Exactly solvable pieces for the spin-1 Heisenberg model on the simplex-decorated quartz net, J = (1, 1, 1, 1)

Spins 1 sit on the infinite quartz net with every site replaced by a fully connected group of sites, one for each of its bonds. Its 3D cell has twelve sites (A1 to A12), and A12(−1,−1,0) is A12 shifted by (−1,−1,0) cells. Each cell's 24 bonds form four symmetry classes:
class 1, J₁ = 1: A1–A3, A2–A9, A4–A7, A5–A11, A6–A10, A8–A12 (making dimers)
class 2, J₂ = 1: A1–A12, A2–A4, A3–A8, A5–A6, A7–A9, A10–A11 (making dimers)
class 3, J₃ = 1: A1–A8, A2–A7, A3–A12, A4–A9, A5–A10, A6–A11 (making dimers)
class 4, J₄ = 1: A1–A2, A3–A5, A4–A12(−1,−1,0), A6–A8(0,−1,0), A7–A10(−1,0,−1), A9–A11(0,0,−1) (making dimers)
H = Σ J Sᵢ·Sⱼ counts each bond once, with ħ = 1. Bound the ground-state energy per site, e.

Decimal bounds are rounded outwards (lower ones down, upper ones up). Gaps and percentages come from the printed numbers.

Let cₖ be the mean of ⟨S·S⟩ over class k. The classes have 1/2, 1/2, 1/2 and 1/2 bonds per site, so e = (1/2)c₁ + (1/2)c₂ + (1/2)c₃ + (1/2)c₄. An operator inequality on a small piece, averaged over its symmetry copies, constrains c₁, c₂, c₃ and c₄ in any state. Minimizing e under such constraints gives a lower bound. A piece's sites are numbered as listed, and a sum of spins shares its letter with its quantum number.

Single bonds allow −2 ≤ c₁, c₂, c₃, c₄ ≤ 1, so e ≥ −4, with the optimum c = (−2, −2, −2, −2).

Stars.
(a) On the four-arm star {A1, A2, A3, A8, A12}, K = S₂+S₃+S₄+S₅ and T = S₁+K give S₁·K = (1/2)T(T+1) − (1/2)K(K+1) − 1, with minimum −5 at (K, T) = (4, 3) (next −4 at (3, 2), then −3 at (2, 1)). Its bonds 1–3 (class 1), 1–5 (class 2), 1–4 (class 3) and 1–2 (class 4) give c₁ + c₂ + c₃ + c₄ ≥ −5, which the last optimum's −8 violates.
By (a), e = (1/2)(c₁ + c₂ + c₃ + c₄) ≥ −5/2, now at c = (−1, −2, −1, −1).

Simplices.
(b) On the tetrahedron {A1, A3, A8, A12}, T = S₁+S₂+S₃+S₄ gives S₁·S₂ + S₁·S₃ + S₁·S₄ + S₂·S₃ + S₂·S₄ + S₃·S₄ = (1/2)T(T+1) − 4, with minimum −4 at T = 0 (next −3 at 1, then −1 at 2). Its bonds 1–2, 3–4 (class 1), 1–4, 2–3 (class 2) and 1–3, 2–4 (class 3) give 2c₁ + 2c₂ + 2c₃ ≥ −4, which the last optimum's −8 violates.
By c₄ ≥ −2 and (b), e = (1/2)c₄ + (1/4)(2c₁ + 2c₂ + 2c₃) ≥ −1 − 1 = −2, now at c = (0, −1, −1, −2).

Complete multipartite pieces.
(c) On the square {A1, A3, A8, A12} (opposite corners first), K = S₁+S₂, L = S₃+S₄ and T = K+L give K·L = (1/2)T(T+1) − (1/2)L(L+1) − (1/2)K(K+1), with minimum −6 at (K, L, T) = (2, 2, 0) (next −5 at (2, 2, 1)). Its bonds 1–4, 2–3 (class 2) and 1–3, 2–4 (class 3) give 2c₂ + 2c₃ ≥ −6, which the last optimum's −4 satisfies.
They gain nothing, as c = (0, −1, −1, −2) still satisfies all 3 inequalities kept for these pieces. The others are 2c₁ + 2c₂ ≥ −6, from equal weights on the square {A1, A8, A3, A12} (opposite corners first); and 2c₁ + 2c₃ ≥ −6, from equal weights on the square {A1, A12, A3, A8} (opposite corners first).

Pieces with weighted inner bonds.
(d) On the 5-site piece {A1, A2, A3, A8, A12}, K = S₃+S₄+S₅, L = S₂+K and T = S₁+L give 2S₁·L + S₃·S₄ + S₃·S₅ + S₄·S₅ = T(T+1) − L(L+1) + (1/2)K(K+1) − 5, with minimum −8 at (K, L, T) = (1, 2, 1) and (2, 3, 2) (next −7 at (0, 1, 0) and (3, 4, 3)). Its bonds 1–3, 4–5 (class 1), 1–5, 3–4 (class 2), 1–4, 3–5 (class 3) and 1–2 (class 4), counted with their weights, give 3c₁ + 3c₂ + 3c₃ + 2c₄ ≥ −8, which the last optimum's −10 violates.
By c₄ ≥ −2 and (d), e = (1/6)c₄ + (1/6)(3c₁ + 3c₂ + 3c₃ + 2c₄) ≥ −1/3 − 4/3 = −5/3, now at c = (1/3, −1, −2/3, −2).

Trial states give upper bounds.
Put A2, A5, A8, A9, A10 and A12 down and A1, A3, A4, A6, A7 and A11 up in every cell. Then 2 of 6, 6 of 6, 4 of 6 and 6 of 6 bonds are antiparallel, so c = (1/3, −1, −1/3, −1) and e ≤ −1.
On each antiparallel bond, with i up and j down, now apply exp(−2iθ SˣᵢSʸⱼ), and write s = sin θ, u = cos θ. These gates commute, and a partner of spin S shortens a site's mean spin by u^(2S). Summing 2S over a site's partners gives m = 6. With g = uᵐ⁻¹, a gated bond's ⟨S·S⟩ is multiplied by gᵢgⱼ + s(gᵢ + gⱼ), and any other's by u^(2S) for each partner that its ends don't share:
  c₁ = (2/3)u⁴ − (1/3)u¹⁰ − (2/3)su⁵
  c₂ = −u¹⁰ − 2su⁵
  c₃ = (1/3)u⁴ − (2/3)u¹⁰ − (4/3)su⁵
  c₄ = −u¹⁰ − 2su⁵
At s = 0.2, c ≈ (0.22221, −1.17656, −0.47718, −1.17656) and e ≤ −1.3040.
Or isolate the bonds {A1, A3}, {A2, A4}, {A5, A6}, {A7, A9}, {A8, A12} and {A10, A11}, repeated in every cell. Rotation-averaged ground states make all other bonds vanish. So e ≤ (−6 × 2)/12 = −1.

Each row keeps the pieces above it, except in the last column. Gaps run from the exact fractions above to the −1.3040 of the gated state, relative to its magnitude.
pieces added | inequalities kept for these pieces (the strongest for each left side) | e ≥ | gap | e ≥ from these and single bonds
single bonds | 8 | −4.0000 | 207% | −4.0000
stars | 11 | −2.5000 | 92% | −2.5000
simplices | 1 | −2.0000 | 53% | −2.0000
complete multipartite pieces | 3 | −2.0000 | 53% | −3.2500
pieces with weighted inner bonds | 57 | −1.6667 | 28% | −1.6667
The last column also rests on:
  for complete multipartite pieces, e = (1/2)c₄ + (1/8)(2c₂ + 2c₃) + (1/8)(2c₁ + 2c₂) + (1/8)(2c₁ + 2c₃) ≥ −1 − 3/4 − 3/4 − 3/4 = −13/4
Of the inequalities kept in all rows together, 66 aren't printed above, as no bound in the table needs them.

So −1.6667 ≤ e ≤ −1.3040. The gated state leaves slack 0.8234 in c₄ ≥ −2 and 1.3523 in (d). Multiplied by 1/6 and 1/6, that is 38% and 62% of the gap of 0.3627. With e ≤ −1.3040, single bonds and the lettered inequalities force c₄ ≤ −0.608.

Varying J₂ alone also uses:
  c₂ + c₄ ≥ −3, from equal weights on the two-arm star {A1, A2, A12}
  2c₁ + c₂ + 2c₃ + 2c₄ ≥ −7, from weights 2 (1–2, 1–3, 1–4) and 1 (3–4) on the tailed triangle {A1, A2, A3, A8}
The bound is then a broken line:
J₂ | optimal c | e ≥
0 to 1/2 | (−1, 1, −2, −1) | −2 + (1/2)J₂
1/2 to 1 | (−2/3, 1/3, −1, −2) | −11/6 + (1/6)J₂
1 to 4/3 | (1/3, −1, −2/3, −2) | −7/6 − (1/2)J₂
4/3 to 2 | (1, −2, −1, −1) | −1/2 − J₂